The zero-point energy of springs on a strip of three triangles

Each site has a position x and a momentum p = −i∂/∂x. Enclose the lowest eigenvalue E₀ of
  (a) 2H = Σ pᵢ² + x₁² + 3x₂² + x₃² + 4x₄² + 4x₅² + (x₁ − x₂)² + (x₁ − x₃)² + 4(x₂ − x₃)² + 4(x₂ − x₄)² + 4(x₃ − x₄)² + 4(x₃ − x₅)² + 4(x₄ − x₅)²
  (b) 2H = Σ pᵢ² + 2x₁² + x₂² + x₃² + x₄² + 2x₅² + (x₁ − x₂)² + (x₁ − x₃)² + (x₂ − x₃)² + 2(x₂ − x₄)² + (x₃ − x₄)² + (x₃ − x₅)² + (x₄ − x₅)²
  (c) 2H = Σ pᵢ² + 4x₁² + 4x₂² + 4x₃² + 4x₄² + 4x₅² + 3(x₁ − x₂)² + 3(x₁ − x₃)² + 3(x₂ − x₃)² + 3(x₂ − x₄)² + 3(x₃ − x₄)² + 3(x₃ − x₅)² + 3(x₄ − x₅)²

Bounds are rounded outwards (lower ones down, upper ones up), and the rounded matrix W has its diagonal lowered where the proof needs it. Percentages come from the rounded numbers as printed.

(a) The potential is xᵀKx/2, with K = [[3, −1, −1, 0, 0], [−1, 12, −4, −4, 0], [−1, −4, 14, −4, −4], [0, −4, −4, 16, −4], [0, 0, −4, −4, 12]]. Dropping the springs gives E₀ ≥ 3 + √3/2 ≥ 3.8660, and a product of Gaussians gives E₀ ≤ ½Σ√Kᵢᵢ = 2 + 5√3/2 + √14/2 ≤ 8.2010. The exact answer is ½ tr √K, so let W be a rounded, symmetric √K. With A = ∇ + Wx and R = K − W², 2H = A†·A + ΣWᵢᵢ + xᵀRx. If R is diagonally dominant then R ⪰ 0, and ½ tr W is a lower bound. The energy of the state exp(−xᵀWx/2) exceeds that by ¼ tr(RW⁻¹), which is at most (tr R)/(4w) if W ⪰ w > 0.

Keeping only the diagonal and the bonds, take W = [[1.4, −0.2, −0.2, 0, 0], [−0.2, 3, −0.7, −0.6, 0], [−0.2, −0.7, 3.4, −0.7, −0.7], [0, −0.6, −0.7, 3.6, −0.6], [0, 0, −0.7, −0.6, 3]].
Then R = [[0.96, −0.26, −0.18, −0.26, −0.14], [−0.26, 2.11, 0.02, −0.53, −0.85], [−0.18, 0.02, 0.93, 0.06, 0.06], [−0.26, −0.53, 0.06, 1.83, −0.53], [−0.14, −0.85, 0.06, −0.53, 2.15]], whose diagonal dominates by 0.12, 0.45, 0.61, 0.45, 0.57. So E₀ ≥ 7.2. Gershgorin's discs give w = 1, and E₀ ≤ 7.2 + 7.98/(4·1) = 9.195, which does not improve on the earlier upper bound.

Take W = [[1.66, −0.24, −0.24, −0.06, −0.04], [−0.24, 3.3, −0.66, −0.64, −0.12], [−0.24, −0.66, 3.54, −0.66, −0.66], [−0.06, −0.64, −0.66, 3.82, −0.62], [−0.04, −0.12, −0.66, −0.62, 3.3]].
Then R = [[0.124, −0.0112, 0.0236, −0.008, −0.026], [−0.0112, 0.1928, −0.0448, 0.0324, −0.05], [0.0236, −0.0448, 0.104, 0.0116, 0.0164], [−0.008, 0.0324, 0.0116, 0.1744, −0.1004], [−0.026, −0.05, 0.0164, −0.1004, 0.274]], whose diagonal dominates by 0.0552, 0.0544, 0.0076, 0.022, 0.0812. So E₀ ≥ 7.81. Gershgorin's discs give w = 1.08, and E₀ ≤ 7.81 + 0.8692/(4·1.08) ≤ 8.0113.

Hence 7.81 ≤ E₀ ≤ 8.0113, a gap of 4.9% of the upper bound on what the springs add (8.0113 − 3.866 = 4.1453). Numerically (uncertified) E₀ ≈ 7.8857, so the upper bound has 62% of the slack.

(b) Now K = [[4, −1, −1, 0, 0], [−1, 5, −1, −2, 0], [−1, −1, 5, −1, −1], [0, −2, −1, 5, −1], [0, 0, −1, −1, 4]]. Without springs, E₀ ≥ 3/2 + √2 ≥ 2.9142, and a product of Gaussians gives E₀ ≤ ½Σ√Kᵢᵢ = 2 + 3√5/2 ≤ 5.3542.

Keeping only the diagonal and the bonds, take W = [[1.8, −0.3, −0.3, 0, 0], [−0.3, 2, −0.3, −0.5, 0], [−0.3, −0.3, 2, −0.3, −0.3], [0, −0.5, −0.3, 2, −0.3], [0, 0, −0.3, −0.3, 1.8]].
Then R = [[0.58, 0.05, 0.05, −0.24, −0.09], [0.05, 0.57, −0.04, −0.09, −0.24], [0.05, −0.04, 0.64, −0.04, 0.05], [−0.24, −0.09, −0.04, 0.57, 0.05], [−0.09, −0.24, 0.05, 0.05, 0.58]], whose diagonal dominates by 0.15, 0.15, 0.46, 0.15, 0.15. So E₀ ≥ 4.8. Gershgorin's discs give w = 0.8, and E₀ ≤ 4.8 + 2.94/(4·0.8) = 183/32 ≤ 5.7188, which does not improve on the earlier upper bound.

Take W = [[1.92, −0.26, −0.26, −0.06, −0.02], [−0.26, 2.1, −0.28, −0.5, −0.06], [−0.26, −0.28, 2.12, −0.28, −0.26], [−0.06, −0.5, −0.28, 2.1, −0.26], [−0.02, −0.06, −0.26, −0.26, 1.92]].
Then R = [[0.1744, −0.0588, −0.0444, 0.0332, −0.022], [−0.0588, 0.1904, −0.0416, −0.0096, 0.0332], [−0.0444, −0.0416, 0.2136, −0.0416, −0.0444], [0.0332, −0.0096, −0.0416, 0.1904, −0.0588], [−0.022, 0.0332, −0.0444, −0.0588, 0.1744]], whose diagonal dominates by 0.016, 0.0472, 0.0416, 0.0472, 0.016. So E₀ ≥ 5.08. Gershgorin's discs give w = 1, and E₀ ≤ 5.08 + 0.9432/(4·1) = 5.3158.

Hence 5.08 ≤ E₀ ≤ 5.3158, a gap of 9.8% of the upper bound on what the springs add (5.3158 − 2.9142 = 2.4016). Numerically E₀ ≈ 5.1924, so the upper bound has 52% of the slack.

(c) Now K = [[10, −3, −3, 0, 0], [−3, 13, −3, −3, 0], [−3, −3, 16, −3, −3], [0, −3, −3, 13, −3], [0, 0, −3, −3, 10]]. Without springs, E₀ ≥ 5, and a product of Gaussians gives E₀ ≤ ½Σ√Kᵢᵢ = 2 + √10 + √13 ≤ 8.7679.

Keeping only the diagonal and the bonds, take W = [[2.9, −0.5, −0.5, 0, 0], [−0.5, 3.3, −0.5, −0.5, 0], [−0.5, −0.5, 3.8, −0.5, −0.5], [0, −0.5, −0.5, 3.3, −0.5], [0, 0, −0.5, −0.5, 2.9]].
Then R = [[1.09, −0.15, 0.1, −0.5, −0.25], [−0.15, 1.36, 0.05, 0.05, −0.5], [0.1, 0.05, 0.56, 0.05, 0.1], [−0.5, 0.05, 0.05, 1.36, −0.15], [−0.25, −0.5, 0.1, −0.15, 1.09]], whose diagonal dominates by 0.09, 0.61, 0.26, 0.61, 0.09. So E₀ ≥ 8.1. Gershgorin's discs give w = 1.8, and E₀ ≤ 8.1 + 5.46/(4·1.8) = 1063/120 ≤ 8.8584, which does not improve on the earlier upper bound.

Take W = [[3.06, −0.5, −0.48, −0.08, −0.04], [−0.5, 3.48, −0.48, −0.46, −0.08], [−0.48, −0.48, 3.86, −0.48, −0.48], [−0.08, −0.46, −0.48, 3.48, −0.5], [−0.04, −0.08, −0.48, −0.5, 3.06]].
Then R = [[0.148, −0.0004, 0.024, 0.0428, −0.0656], [−0.0004, 0.1912, 0.024, −0.1088, 0.0428], [0.024, 0.024, 0.1788, 0.024, 0.024], [0.0428, −0.1088, 0.024, 0.1912, −0.0004], [−0.0656, 0.0428, 0.024, −0.0004, 0.148]], whose diagonal dominates by 0.0152, 0.0152, 0.0828, 0.0152, 0.0152. So E₀ ≥ 8.47. Gershgorin's discs give w = 1.94, and E₀ ≤ 8.47 + 0.8572/(4·1.94) ≤ 8.5805.

Hence 8.47 ≤ E₀ ≤ 8.5805, a gap of 3.1% of the upper bound on what the springs add (8.5805 − 5 = 3.5805). Numerically E₀ ≈ 8.5381, so the lower bound has 62% of the slack.